The ²H terms of g¹⁵ with a reversed quadrupole force: a test of Hund's first rule by pair counting

15 electrons occupy the 18 states of one l = 4 shell, without spin–orbit coupling. With n_λ the number of pairs of orbital angular momentum λ,
H = 79 n₀ − 100 n₁ − 46 n₂ − 53 n₃ + 23 n₄ + 31 n₅ + 72 n₆ − 2 n₇ − 38 n₈,
scaled and rounded from Coulomb repulsion on a sphere's surface, with the monopole part dropped and the quadrupole part reversed. Bound E, the lowest of the three ²H terms, and compare it with the term that Hund's rules pick.

Bounds are rounded outwards (lower ones down, upper ones up), and the distance to Hund's term down. Gaps and percentages come from the printed numbers.

Hund's term ⁴M occurs once and contains the determinant with m = 4, …, −4 up and m = 4, 3, 2, 1, 0, −1 down. That has n₀ = 2/3, n₁ = 6, n₂ = 10/3, n₃ = 14, n₄ = 6, n₅ = 295/13, n₆ = 26/3, n₇ = 420/13 and n₈ = 34/3, so E(⁴M) ≈ −472.49.

Minimizing ⟨H⟩ over mean n_λ ≥ 0, under conditions that every state obeys, bounds E from below. Of the 105 pairs, spin 1/2 makes Y = n₁ + n₃ + n₅ + n₇ = S(S + 1)/2 + 3·15·13/8 = 147/2 triplets. L = 5 fixes X = 2 n₁ + 6 n₂ + 12 n₃ + 20 n₄ + 30 n₅ + 42 n₆ + 56 n₇ + 72 n₈ at 30 + 15·13·20 = 3930. So E ≥ −5797.6, at n₁ = 409/9, n₇ = 505/18 and n₈ = 63/2. The squares of the charge and spin multipoles of rank k ≤ 8 can't be negative: G_k = 15 + 2 Σ R_k n_λ ≥ 0 and G′_k = 45 + 2 (Σ_(λ odd) − 3 Σ_(λ even)) R_k n_λ ≥ 0, with the 6j symbol R_k = 9(−1)^λ{4 4 λ; 4 4 k}. The three holes form pairs too. In a channel of w = 2λ + 1 (singlet) or 3(2λ + 1) (triplet) states, reordering the operators counts h_λ = n_λ + w(1 − 2·15/18) ≥ 0 of them, so n₀ ≥ 2/3, n₁ ≥ 6, n₂ ≥ 10/3, n₃ ≥ 14, n₄ ≥ 6, n₅ ≥ 22, n₆ ≥ 26/3, n₇ ≥ 30 and n₈ ≥ 34/3. With v particles unpaired (the seniority), the quasi-spin Casimir gives n₀ = (15 − v)(5 − v)/36. Only v = 3 occurs here, so n₀ = 2/3.

Each step imposes the violated condition that raises the bound most. Only the closest runners-up are named, and bounds come from the unrounded minima.
1. G₈ = 15 + (24310 n₀ − 19448 n₁ + 12376 n₂ − 6188 n₃ + 2380 n₄ − 680 n₅ + 136 n₆ − 17 n₇ + n₈)/12155 is −57.7 there. Imposing G₈ ≥ 0 gives E ≥ −3672.1, at n₂ ≈ 7.54, n₃ ≈ 44.47, n₇ ≈ 29.03 and n₈ ≈ 23.96. In its place, n₅ ≥ 22 would give −4033.5, G′₃ (which was −95) would give −4291.4 and G′₁ (which was −170) would give −4357.2.
2. Imposing n₅ ≥ 22 gives E ≥ −2490.9, at n₂ ≈ 4.50, n₃ ≈ 36.02, n₅ = 22, n₇ ≈ 15.48 and n₈ ≈ 27.00. In its place, n₆ ≥ 26/3 would give −2536.6, G′₂ (which was −50) would give −2561.7 and n₄ ≥ 6 would give −3128.2.
3. G′₂ = 45 − (4620 n₀ − 1309 n₁ + 2649 n₂ − 334 n₃ − 690 n₄ + 665 n₅ − 2373 n₆ + 392 n₇ + 2352 n₈)/770 is −64.2 there. Imposing G′₂ ≥ 0 gives E ≥ −1053.9, at n₂ ≈ 2.30, n₃ ≈ 31.84, n₅ = 22, n₆ ≈ 10.97, n₇ ≈ 19.66 and n₈ ≈ 18.23. In its place, n₆ ≥ 26/3 would give −1355.4.
4. Imposing n₀ ≥ 2/3 gives E ≥ −968.7, at n₀ = 2/3, n₂ ≈ 1.20, n₃ ≈ 32.27, n₅ = 22, n₆ ≈ 11.15, n₇ ≈ 19.23 and n₈ ≈ 18.48. In its place, n₄ ≥ 6 would give −998.9.
5. Imposing n₄ ≥ 6 gives E ≥ −912.8, at n₀ = 2/3, n₁ ≈ 1.32, n₃ ≈ 27.92, n₄ = 6, n₅ = 22, n₆ ≈ 7.41, n₇ ≈ 22.26 and n₈ ≈ 17.43. In its place, G′₁ (which was −78) would give −961.3.
6. Imposing n₆ ≥ 26/3 gives E ≥ −746.7, at n₀ = 2/3, n₁ ≈ 1.79, n₃ ≈ 26.49, n₄ = 6, n₅ = 22, n₆ = 26/3, n₇ ≈ 23.22 and n₈ = 97/6. In its place, G′₁ (which was −54) would give −907.7.
7. Imposing n₇ ≥ 30 gives E ≥ −732.9, at n₀ = 2/3, n₁ ≈ 8.24, n₂ ≈ 3.54, n₃ ≈ 13.26, n₄ = 6, n₅ = 22, n₆ = 26/3, n₇ = 30 and n₈ ≈ 12.63. In its place, G′₁ (which was −46) would give −733.1.
8. Imposing n₃ ≥ 14 gives E ≥ −698.9, at n₀ = 2/3, n₁ = 15/2, n₂ = 241/66, n₃ = 14, n₄ = 6, n₅ = 22, n₆ = 26/3, n₇ = 30 and n₈ = 413/33.
Now all 25 hold. The linear program's multipliers give a certificate, in which no term after the first is negative in this sector. Using Σ n_λ = 105,
H = −23063/33 + (4211/33) h₅ + (1383/11) h₀ + (2221/33) h₄ + (1250/11) h₆ + (1006/11) h₇ + (1511/33) h₃ − (1766/33) (Y − 147/2) + (4/33) (X − 3930) ≥ −23063/33.

The best ²H vector in 16 determinants, with n_λ ≈ 0.67, 6.57, 3.72, 14.87, 6.11, 22.06, 8.67, 30.00, 12.33, gives E ≤ −643.9. Its excess of 55.0 over −698.9 comes from the certificate's terms (multiplier times value in the unrounded state), led by (1511/33)·0.867 for h₃ (72%), (4211/33)·0.0579 for h₅ (13%) and (2221/33)·0.109 for h₄ (13%). The other 2% is rounding and smaller terms. The linear program (6 ms) leaves a gap of 32% of 171.4, that vector's distance to ⁴M. For O cubic in the fermion operators, O†O + OO† ≥ 0 has no three-body part. These T1 and T2 conditions (0.1 s) don't change the figure.
So −226.5 ≤ E − E(⁴M) ≤ −171.4. The trial state proves that ⁴M isn't the ground term.

Lower and upper bounds on the lowest term of each of these types, measured from ⁴M:
term | how many | linear program | + T1, T2 | at most
²P | 1 | −229.9 | −229.9 | 3.6
²D | 2 | −229.4 | −229.4 | −31.1
²F | 2 | −228.7 | −228.7 | −108.6
²G | 3 | −227.7 | −227.7 | −199.9
²H | 3 | −226.5 | −226.5 | −171.4
²I | 2 | −225.1 | −212.0 | −114.4
²K | 2 | −208.1 | −194.7 | −64.6
²L | 2 | −185.9 | −174.5 | −4.2
²M | 1 | −153.2 | −150.3 | 5.3